Exactly solvable pieces for the spin-1/2 Heisenberg model on the Kekulé honeycomb lattice, J = (1, 1/2)

Spins 1/2 sit on the infinite Kekulé honeycomb lattice. Its 2D cell has six sites (A1 to A6), and A6(0,−1) is A6 shifted by (0,−1) cells. Each cell's nine bonds form two symmetry classes:
class 1, J₁ = 1: A1–A2, A1–A4, A2–A3, A3–A6, A4–A5, A5–A6 (making hexagons)
class 2, J₂ = 1/2: A1–A6(0,−1), A2–A5(1,−1), A3–A4(1,0) (making dimers)
H = Σ J Sᵢ·Sⱼ counts each bond once, with ħ = 1. Bound the ground-state energy per site, e.

Decimal bounds are rounded outwards (lower ones down, upper ones up). Gaps and percentages come from the printed numbers.

Let cₖ be the mean of ⟨S·S⟩ over class k. The classes have 1 and 1/2 bonds per site, so e = c₁ + (1/4)c₂. An operator inequality on a small piece, averaged over its symmetry copies, constrains c₁ and c₂ in any state. Minimizing e under such constraints gives a lower bound. A piece's sites are numbered as listed, and a sum of spins shares its letter with its quantum number.

Single bonds allow −3/4 ≤ c₁, c₂ ≤ 1/4, so e ≥ −15/16, with the optimum c = (−3/4, −3/4).

Stars.
(a) On the two-arm star {A1, A2, A4}, K = S₂+S₃ and T = S₁+K give S₁·K = (1/2)T(T+1) − (1/2)K(K+1) − 3/8, with minimum −1 at (K, T) = (1, 1/2) (next 0 at (0, 1/2), then 1/2 at (1, 3/2)). Its two bonds of class 1 give 2c₁ ≥ −1, which the last optimum's −3/2 violates.
(b) On the three-arm star {A1, A2, A4, A6(0,−1)}, K = S₂+S₃+S₄ and T = S₁+K give S₁·K = (1/2)T(T+1) − (1/2)K(K+1) − 3/8, with minimum −5/4 at (K, T) = (3/2, 1) (next −3/4 at (1/2, 0), then 1/4 at (1/2, 1)). Its bonds 1–2, 1–3 (class 1) and 1–4 (class 2) give 2c₁ + c₂ ≥ −5/4, which the last optimum's −9/4 violates.
By (a) and (b), e = (1/4)(2c₁) + (1/4)(2c₁ + c₂) ≥ −1/4 − 5/16 = −9/16, now at c = (−1/2, −1/4).

Trial states give upper bounds.
Put A2, A4 and A6 down and A1, A3 and A5 up in every cell. Then 6 of 6 and 3 of 3 bonds are antiparallel, so c = (−1/4, −1/4) and e ≤ −5/16 = −0.3125.
On each antiparallel bond of class 1, with i up and j down, now apply exp(−2iθ SˣᵢSʸⱼ), and write s = sin θ, u = cos θ. These gates commute, and a partner of spin S shortens a site's mean spin by u^(2S). Summing 2S over a site's partners gives m = 2. With g = uᵐ⁻¹, a gated bond's ⟨S·S⟩ is multiplied by gᵢgⱼ + s(gᵢ + gⱼ), and any other's by u^(2S) for each partner that its ends don't share:
  c₁ = −(1/4)u² − (1/2)su
  c₂ = −(1/4)u⁴
At s = 0.46, c ≈ (−0.4013, −0.1554) and e ≤ −0.4401.
Or isolate the bonds {A1, A2}, {A3, A6} and {A4, A5}, repeated in every cell. Rotation-averaged ground states make all other bonds vanish. So e ≤ (−3 × 3/4)/6 = −3/8 = −0.375.

Each row keeps the pieces above it, except in the last column. Gaps run from the exact fractions above to the −0.4401 of the gated state, relative to its magnitude.
pieces added | inequalities kept for these pieces (the strongest for each left side) | e ≥ | gap | e ≥ from these and single bonds
single bonds | 4 | −0.9375 | 113% | −0.9375
stars | 3 | −0.5625 | 28% | −0.5625
Of the inequalities kept in all rows together, one isn't printed above, as no bound in the table needs it.

So −0.5625 ≤ e ≤ −0.4401. The gated state leaves slack 0.1974 in (a) and 0.2920 in (b). Multiplied by 1/4 and 1/4, that is 40% and 60% of the gap of 0.1224. With e ≤ −0.4401, the inequalities above force −0.500 ≤ c₁ ≤ −0.255; −0.740 ≤ c₂ ≤ 0.240. Separable pairs have c₁ ≥ −1/4, so there are entangled bonds in class 1.

Varying J₂ alone needs no new inequality. The bound is then a broken line:
J₂ | optimal c | e ≥
0 to 1 | (−1/2, −1/4) | −1/2 − (1/8)J₂
1 to 2 | (−1/4, −3/4) | −1/4 − (3/8)J₂